Heat-bath dynamics of the Blume–Emery–Griffiths chain

Each site of an infinite chain has a spin +, 0 or −. A configuration's weight has a factor 1/2 for each bond +− or −+ and 4 for each spin 0. At rate 1 each site is redrawn given all the others. Bound the generator's gap Δ in equilibrium.

All bounds are rounded outwards (lower ones down, upper ones up). The percentage width comes from the printed bounds, as does the percentage after “at least”, which is rounded down.

Minus the generator is H = Σhᵢ, with projectors hᵢ = 1 − (conditional average over site i). In each context, with a dot for that site, the odds of +:0:− are
4:16:1 in +·+
2:8:1 in +·0 0·+
1:8:1 in +·− −·+
1:4:1 in 0·0
1:8:2 in 0·− −·0
1:16:4 in −·−

Path coupling gives Δ ≥ κ if a one-site difference between two copies always heals faster, by κ, than it spreads. The difference heals at rate 1, and spreads at the total variation by which it shifts a neighbour's law. When the site beyond is +, 0, −, that is:
difference | either side | worst total
+/0 | 10/231, 5/66, 9/110 | 9/55
+/− | 19/210, 1/11, 19/210 | 2/11
0/− | 9/110, 5/66, 10/231 | 9/55
So κ = 1 − 2/11 = 9/11.

On 2 free sites (in parentheses) between fixed ones, the nonzero blocks of H are
+(++,+0,+−,0+,00,0−,−+,−0,−−)+ (and 1 more with this spectrum): characteristic polynomial x(x − 2)⁴(2310x² − 4579x + 2261)(2310x² − 4661x + 2343), eigenvalues 0, 0.932, 0.949, 1.05, 1.07, …
+(++,+0,+−,0+,00,0−,−+,−0,−−)0 (and 3 more with this spectrum): eigenvalues 0, 0.916, 0.948, 1.05, 1.08, …
+(++,+0,+−,0+,00,0−,−+,−0,−−)− (and 1 more with this spectrum): characteristic polynomial x(x − 2)⁴(2310x² − 4331x + 2029)(2310x² − 4909x + 2607), eigenvalues 0, 0.916, 0.959, 1.04, 1.08, …
0(++,+0,+−,0+,00,0−,−+,−0,−−)0: [[108,−48,−6,−48,0,0,−6,0,0], [−12,73,−6,0,−44,0,0,−11,0], [−12,−48,120,0,0,−48,0,0,−12], [−12,0,0,73,−44,−11,−6,0,0], [0,−11,0,−11,44,−11,0,−11,0], [0,0,−6,−11,−44,73,0,0,−12], [−12,0,0,−48,0,0,120,−48,−12], [0,−11,0,0,−44,0,−6,73,−12], [0,0,−6,0,0,−48,−6,−48,108]]/66, eigenvalues 0, 10/11, 31/33, 35/33, 12/11, …

A short certificate, checked exactly, is M = {h₁,h₂} + 0.1h₁ + 0.09h₂ ≥ 0, with h² = h. The anticommutators have total weight 1 at distance 1, as in H², and farther terms commute and have products ≥ 0. So the translates of M add up to at most H² − 0.81H, and Δ ≥ 0.81.

The transfer matrix on +, 0, − is [[2,8,1], [2,8,2], [1,8,2]]/2. From (2x − 1)(2x² − 11x − 4) = 0 its top eigenvalue is (11 + 3√17)/4, with left vector (1, 4.342, 1) and right (1, 1.086, 1). Unrounded, these give P(++) = 0.0255, P(+0) = 0.111, P(+−) = 0.0127, P(0+) = 0.111, P(00) = 0.481, P(0−) = 0.111, P(−+) = 0.0127, P(−0) = 0.111, P(−−) = 0.0255, which add up to 1 before rounding.

Upper bounds. A test function Σₓe^(ikx)uₓ gives Δ ≤ f/S, its Dirichlet form over its variance, per site. Below, [w] is 1 where the string w occurs and 0 elsewhere. For u = spin at k = 0, f sums probability × rate × |change|² over one direction of each move that contributes: +(0→+)+ 0.017455 × 4/21 × 1; +(0→+)0 0.075794 × 2/11 × 1; +(0→+)− 0.017455 × 1/10 × 1; +(−→+)+ 0.0010909 × 4/21 × 4; +(−→+)0 0.0094742 × 2/11 × 4; +(−→+)− 0.0021818 × 1/10 × 4; +(−→0)+ 0.0010909 × 16/21 × 1; +(−→0)0 0.0094742 × 8/11 × 1; +(−→0)− 0.0021818 × 4/5 × 1; 0(0→+)+ 0.075794 × 2/11 × 1; 0(0→+)0 0.32912 × 1/6 × 1; 0(0→+)− 0.075794 × 1/11 × 1; 0(−→+)+ 0.0094742 × 2/11 × 4; 0(−→+)0 0.082280 × 1/6 × 4; 0(−→+)− 0.018948 × 1/11 × 4; 0(−→0)+ 0.0094742 × 8/11 × 1; 0(−→0)0 0.082280 × 2/3 × 1; 0(−→0)− 0.018948 × 8/11 × 1; −(0→+)+ 0.017455 × 1/10 × 1; −(0→+)0 0.075794 × 1/11 × 1; −(0→+)− 0.017455 × 1/21 × 1; −(−→+)+ 0.0021818 × 1/10 × 4; −(−→+)0 0.018948 × 1/11 × 4; −(−→+)− 0.0043636 × 1/21 × 4; −(−→0)+ 0.0021818 × 4/5 × 1; −(−→0)0 0.018948 × 8/11 × 1; −(−→0)− 0.0043636 × 16/21 × 1. S is the Fourier sum of the covariances at all distances, and both come from unrounded values. The best few distinct bounds from each length of string, with k the best multiple of π/2 or π/3 for each u:
u | mean | covariance at distance 0, 1, … | k | S | f | Δ ≤
spin | 0 | 0.298, 0.0255, 0.00218 | 0 | 0.35365 | 0.29351 | 0.830
[+] | 0.149 | 0.127, 0.00331, 0.000725 | 0 | 0.1349 | 0.1253 | 0.929
[0] | 0.702 | 0.209, −0.0123, 0.000718 | π | 0.2352 | 0.2077 | 0.884
[+] − [0] | −0.553 | 0.545, −0.0212, 0.00216 | π | 0.592 | 0.541 | 0.914
[+0] | 0.111 | 0.0984, −0.0123, 0.000718 | π | 0.1245 | 0.1486 | 1.20
[00] | 0.481 | 0.250, 0.0980, −0.00574 | π/2 | 0.261 | 0.302 | 1.16
[0+0] | 0.0823 | 0.0755, −0.00677, 0.00287 | π | 0.09515 | 0.1153 | 1.22
[000] | 0.329 | 0.221, 0.117, 0.0460 | 0 | 0.542 | 0.720 | 1.33
Optimizing u on 2, 3, 4, 5 sites (6, 18, 54, 162 parameters, 0.1 s) gives Δ ≤ 0.82995, 0.829827, 0.829827, 0.829827 at k = 0.

Lower bounds. Let εₘ be the least nonzero level of m consecutive terms with the worst fixed boundary. Terms more than 1 apart commute, so their products are ≥ 0, and ‖h‖ ≤ 1. Squaring the block and adding its translates, as Knabe did, then gives Δ ≥ (mεₘ − 1)/(m − 1). More flexibly, a semidefinite program makes Σᵢⱼhᵢhⱼ/(m − |i − j|) − γΣhᵢ/m + Y⊗1 − 1⊗Y ≥ 0 on the block, where Y acts on the excited states of m − 1 terms, within each class of strings that they connect. Over all translates Y cancels and only distant products are missing, so H² ≥ γH and Δ ≥ γ.
m | largest matrix | εₘ ≥ | that boundary | Knabe | unknowns in Y | γ | seconds
2 | 9 | 10/11 | 0…0 | 9/11 | 27 | 0.8257 | 0.04
3 | 27 | 0.8758 | 0…0 | 0.8137 | 324 | 0.829758 | 0.1
4 | 81 | 0.8599 | 0…0 | 0.8132 | – | not run | 0.03
5 | 243 | 0.8511 | 0…0 | 0.813 | – | not run | 0.2

What mattered at m = 3. Each version of that inequality is limited by a worst block state (uncertified), whose products at distance 0, 1, … add up to about the best γ, in units of its energy. With Y = 0 it has 25, 50, 25% of its energy on successive terms, whereas Y forces equal shares.
version | % of its energy in the leading contexts | products by distance | γ
Y = 0 | 0·0: 64, +·0: 8, 0·+: 8, 0·−: 8, the rest: 12 | 1.000, −0.186, 0.0001 | 0.8138
no products beyond distance 1 | 0·0: 55.9, +·0: 9.4, 0·+: 9.4, 0·−: 9.4, the rest: 15.9 | 1.000, −0.173 | 0.8265
full | 0·0: 56.0, +·0: 9.4, 0·+: 9.4, 0·−: 9.4, the rest: 15.8 | 1.000, −0.171, 0.0002 | 0.829758

So 0.829758 ≤ Δ ≤ 0.829827, a width of 0.0083% of the upper bound. The level ε₅ exceeds Δ by at least 2.5%.